Bose–Hubbard model on the kagome lattice at fixed chemical potential: moment bootstrap

Each site of the infinite kagome lattice (corner-sharing triangles) holds any number of bosons, n = b†b. A site has 4 neighbours.
H = −Σ_⟨ij⟩ (b_i†b_j + h.c.) + 8 Σ n_i(n_i − 1) − 15 Σ n_i.
Bound e, the lowest energy per site over all particle numbers.

Bounds and proved ranges are rounded outwards (lower ends down, upper ends up). Gaps come from the rounded bounds.

For a first lower bound, dropping (b_i − b_j)†(b_i − b_j) ≥ 0 from every bond leaves 8n(n − 1) − 19n on each site. For n = 0, 1, 2, … this convex function starts 0, −19, −22, −9, 20, so e ≥ −22.

Trial states give the upper bounds −17.554 from a mean-field product with ⟨n⟩ = 1.56 and |⟨b⟩| = 1.01; −17.658 from a product of clusters of 3 sites.

The bootstrap works with the moments of a large periodic lattice's ground state, which stays a ground state when averaged over the space group, complex conjugation and the global phase. Let 1 be a neighbour of site 0, and average over the choices. Then
e = −15⟨n⟩ + 8⟨b†²b²⟩ − 4⟨b₀†b₁⟩.
Minimizing this under constraints that the ground state obeys gives a lower bound. For any operators O, the matrix ⟨O†O′⟩ is positive (positivity), and ⟨[H, O]⟩ = 0 (stationarity). As no O can lower the energy, the matrix G(O, O′) = ½⟨O†[H, O′] + O′†[H, O]⟩ is positive too (stability). For example,
G(b, b) = 15⟨n⟩ − 16⟨b†²b²⟩ + 4⟨b₀†b₁⟩
G(b†, b†) = −15 + 17⟨n⟩ + 16⟨b†²b²⟩ − 4⟨b₀†b₁⟩
G(n, n) = 4⟨b₀†b₁⟩
G(b², b²) = 14⟨b†²b²⟩ − 32⟨b†³b³⟩ + 8⟨b₀†²b₀b₁⟩
G(b†b², b†b²) = −⟨b†²b²⟩ − 33⟨b†³b³⟩ − 16⟨b†⁴b⁴⟩ + 8⟨b₀†²b₀b₁⟩ + 4⟨b₀†³b₀²b₁⟩
G(b†², b†²) = −28 + 136⟨n⟩ + 178⟨b†²b²⟩ + 32⟨b†³b³⟩ − 16⟨b₀†b₁⟩ − 8⟨b₀†²b₀b₁⟩
G(b, b†b²) = −⟨b†²b²⟩ − 16⟨b†³b³⟩ + 4⟨b₀†²b₀b₁⟩

The first rung is positivity for the operators 1, b₀², b₀³, and b, b† and n on site 0 and its 4 neighbours. Later rungs add stationarity and stability, which grow with the moments in use, and these groups of operators with their adjoints (not counting any that the first rung has):
hops (8 operators): b_i†b_j, n_j on bonds at site 0
far (44 operators): b within three steps
two-step (28 operators): b_i†b_k for two-step paths that contain site 0, other than the hops
cubics (42 operators): b_i, n_i b_i, n_i b_j, b_i†b_j² on the hops' bonds
pairs (17 operators): b_i², b_i b_j there
quartics (25 operators): b_i†²b_i², b_i†²b_i b_j, n_i n_j there
integers: ⟨O†(n₀ − m)(n₀ − m − 1)O′⟩ is positive, for m = 0…3 and O of degree 2 or less
Each dual certificate is checked in interval arithmetic. Its residual is controlled by a priori bounds ⟨b†ᵏbᵏ⟩ ≤ 2.2, 2.6, 2.1, 0.96, … for k = 1, 2, …, which follow from G(bᵏ, bᵏ) ≥ 0.

Each row keeps the earlier constraints. Where there was a choice, the first column shows the gap that each candidate would leave, and the best was taken. Gaps to −17.658 are relative to the size of the best trial state's hopping energy, which is 4.18.
gap if added | added | moments | largest matrix | e ≥ | gap | seconds (other candidates excluded)
– | first rung | 9 | 6 | −22.782 | 123% | 0.03
– | stationarity and stability | 15 | 6 | −22.782 | 123% | 0.03
hops 29%, far 123%, two-step 47%, cubics 41%, pairs 123%, quartics 72%, integers 104% | hops | 58 | 14 | −18.870 | 29% | 0.05
far 29%, two-step 25%, cubics 24%, pairs 25%, quartics 17%, integers 29% | quartics | 154 | 39 | −18.364 | 17% | 0.1
far 17%, two-step 13%, cubics 16%, pairs 17%, integers 15% | two-step | 368 | 67 | −18.220 | 13% | 0.3
far 13%, cubics 13%, pairs 13%, integers 12% | integers | 390 | 67 | −18.142 | 12% | 0.5
far 12%, cubics 11%, pairs 12% | cubics | 522 | 67 | −18.102 | 11% | 1
far 9.2%, pairs 11% | far | 861 | 67 | −18.043 | 9.2% | 3
– | pairs | 861 | 67 | −18.042 | 9.2% | 4
The last rung has 104 stationarity equations. Its gap is 24% without stability, 15% without quartics, 13% without hops, 12% without cubics, 11% without integers, 11% without two-step, 11% without far, 9.4% without stationarity and still 9.2% without pairs.

Some optimal moments of the first and last rungs follow. They are uncertified, and quantities at an optimum use their unrounded values. Extremizing a moment on the last rung, with the energy held below the best trial state's, proves a range for it. A dash marks a first-rung moment that isn't in e.
moment | first rung | last rung | proved range
⟨n⟩ | 1.69 | 1.58 | 1.39 to 1.75
⟨b†²b²⟩ | 1.16 | 1.26 | 0.85 to 1.62
⟨b₀†b₁⟩ | 1.69 | 1.10 | 0.88 to 1.21
⟨n₀n₁⟩ | – | 2.43 | 1.87 to 2.98
⟨b†³b³⟩ | – | 0.23 | 0.08 to 0.39
At the last optimum, G(b, b†b²)² ≤ G(b, b) G(b†b², b†b²) reads 0.161² ≤ 8.00 × 2.57. The density is strictly between 1 and 2, which excludes a Mott insulator of integer filling. In all, −18.042 ≤ e ≤ −17.658. Fitted to the last rung's moments, the operator A ≈ b₀ + 1.58n₀b₀ − 0.78 Σ_j b_j + 0.28n₀ Σ_j b_j − 0.3 Σ_j n_j b_j has ⟨A†A⟩ = 0.039 before rounding, against 1.6 for its first term alone, so its square is a nearly tight constraint.

With stationarity, stability, hops, quartics and two-step added, at other chemical potentials:
coefficient of Σ n | e ≥ | trial state's e | ⟨n⟩
−7 | −7.90 | −7.46 | 0.84 to 1.21
−11 | −12.44 | −12.01 | 1.03 to 1.49
−19 | −25.16 | −24.47 | 1.57 to 2.03
−23 | −33.01 | −32.31 | 1.83 to 2.28